Quantum Max Cut on a graph with 13 vertices and 26 edges, with weights

On 13 qubits, hᵢⱼ = (1 − SWAPᵢⱼ)/2 projects on a singlet. Bound the top eigenvalue λ of Σ w hᵢⱼ over the 26 edges:
w = 2 on the path 1–2–…–10, 1–5, 1–7, 2–9, 3–12, 4–7, 5–8, 5–13, 6–10, 7–11, 7–13, 10–12, 12–13
w = 1 on 2–11, 3–11, 9–11, 10–11, 11–12

Bounds are rounded outwards (lower ones down, upper ones up). Percentages come from the printed bounds, and the share of λ that the matching achieves is rounded down.

Any state's score bounds λ from below. A maximum cut, {1,4,6,8,9,11,12,13} | {2,3,5,7,10}, misses 2–3, 8–9, 9–11, 11–12, 12–13, and scores 39/2 as a product state. Singlets on the matching 1–5, 3–4, 6–10, 7–11, 8–9, 12–13 leave 1/4 on the other edges, and score 12 + 35/4 = 20.75.

From above, a star of d edges has Σh ≤ (d+1)/2, so the positive parts of 2⟨h⟩ − 1 form a fractional matching. Its dual, yᵢ + yⱼ ≥ w with y = 1 on every vertex, gives λ ≤ (47 + 13)/2 = 30.

Squares of Hermitian operators are nonnegative, and expand by h² = h and {hᵢⱼ, hᵢₖ} = (hᵢⱼ + hᵢₖ − hⱼₖ)/2. Images are under the 10 symmetries generated by (3 9)(4 8)(6 13)(10 12) and (1 4)(2 3)(8 13)(9 12).
  (5 − 3h₁,₂ − 2(h₁,₅ + h₁,₇))² = 25 − 15h₁,₂ − 11(h₁,₅ + h₁,₇) − 3(h₂,₅ + h₂,₇) − 2h₅,₇, weight 3, 5 images
  (7 − 4h₁,₂ − 3(h₂,₃ + h₂,₉) − 2h₂,₁₁)² = 49 − 24h₁,₂ − 19.5(h₂,₃ + h₂,₉) − 14h₂,₁₁ − 6(h₁,₃ + h₁,₉) − 4h₁,₁₁ − 4.5h₃,₉ − 3(h₃,₁₁ + h₉,₁₁), weight 3, 5 images
  (3 − (h₁,₅ + h₄,₅ + h₅,₆ + h₅,₈ + h₅,₁₃))² = 9 − 3(h₁,₅ + h₄,₅ + h₅,₆ + h₅,₈ + h₅,₁₃) − 0.5(h₁,₄ + h₁,₆ + h₁,₈ + h₁,₁₃ + h₄,₆ + h₄,₈ + h₄,₁₃ + h₆,₈ + h₆,₁₃ + h₈,₁₃), weight 28
  (8 − 2(h₁,₇ + h₄,₇ + h₆,₇ + h₇,₈ + h₇,₁₃) − 3h₇,₁₁)² ≤ 64 − 17(h₁,₇ + h₄,₇ + h₆,₇ + h₇,₈ + h₇,₁₃) − 24h₇,₁₁ (non-edges dropped), weight 5
The weighted sum is ≥ 0, with constant 5×3×25 + 5×3×49 + 28×9 + 5×64 = 1682. Dropping non-edges, each coefficient of −h should reach 59w:
  1–2, 3–4, 6–10, 8–9, 12–13: 3×15 + 3×24 = 117, short by 1 each
  1–5, 4–5, 5–6, 5–8, 5–13: 3×11 + 28×3 = 117, short by 1 each
  1–7, 4–7, 6–7, 7–8, 7–13: 3×11 + 5×17 = 118
  2–3, 2–9, 3–12, 9–10, 10–12: 2×3×19.5 = 117, short by 1 each
  2–11, 3–11, 9–11, 10–11, 11–12: 3×14 + 2×3×3 = 60
  7–11: 5×24 = 120
Since h ≤ 1, λ ≤ (1682 + 15)/59 < 28.7628.

Diagonalization certifies 25.0331 ≤ λ ≤ 25.0332. Measured from the lower end, the stars are 20% off and these squares 15%. At level k of a hierarchy, a semidefinite program finds the best sum of squares of degree-k polynomials in Paulis or swaps:
  Pauli level 1 (16 moments): λ ≤ 37.9424, 52% off
  swap level 1 (267 moments): λ ≤ 26.3224, 5.2% off
  Pauli level 2 (267 moments, 0.2 s): λ ≤ 25.7023, 2.7% off

Uncertified ⟨h⟩ at swap level 1 (in brackets, one of several top eigenstates, symmetrized), for one edge of each symmetry class: 0.69 (0.66) on 1–2, 0.56 (0.54) on 1–5, 0.53 (0.52) on 1–7, 0.54 (0.46) on 2–3, 0.39 (0.40) on 2–11, 0.60 (0.62) on 7–11.

Total spin 13/2 scores 0. For each lower total spin S, the top eigenvalue, and its bound from swap level 1 with ⟨hS²⟩ = S(S+1)⟨h⟩ imposed:
  S = 11/2, irrep [12,1], dimension 13 − 1 = 12: x/2 ≈ 7.930, where x⁴ − 38x³ + 500x² − 2656x + 4680 = 0; bound 7.931
  S = 9/2, irrep [11,2], dimension 78 − 13 = 65: 13.686; bound 14.004
  S = 7/2, irrep [10,3], dimension 286 − 78 = 208: 18.656; bound 19.326
  S = 5/2, irrep [9,4], dimension 715 − 286 = 429: 22.686; bound 23.227
  S = 3/2, irrep [8,5], dimension 1287 − 715 = 572: 24.659; bound 25.601
  S = 1/2, irrep [7,6], dimension 1716 − 1287 = 429: 25.033; bound 26.288
Only S = 1/2 and 3/2 have bounds reaching λ.

By the printed squares alone, the matching achieves 20.75/28.7628 ≥ 72.1% of λ. With an integral matching the star formula would read (47 + 12)/2 = 29.5, and the squares prove that too.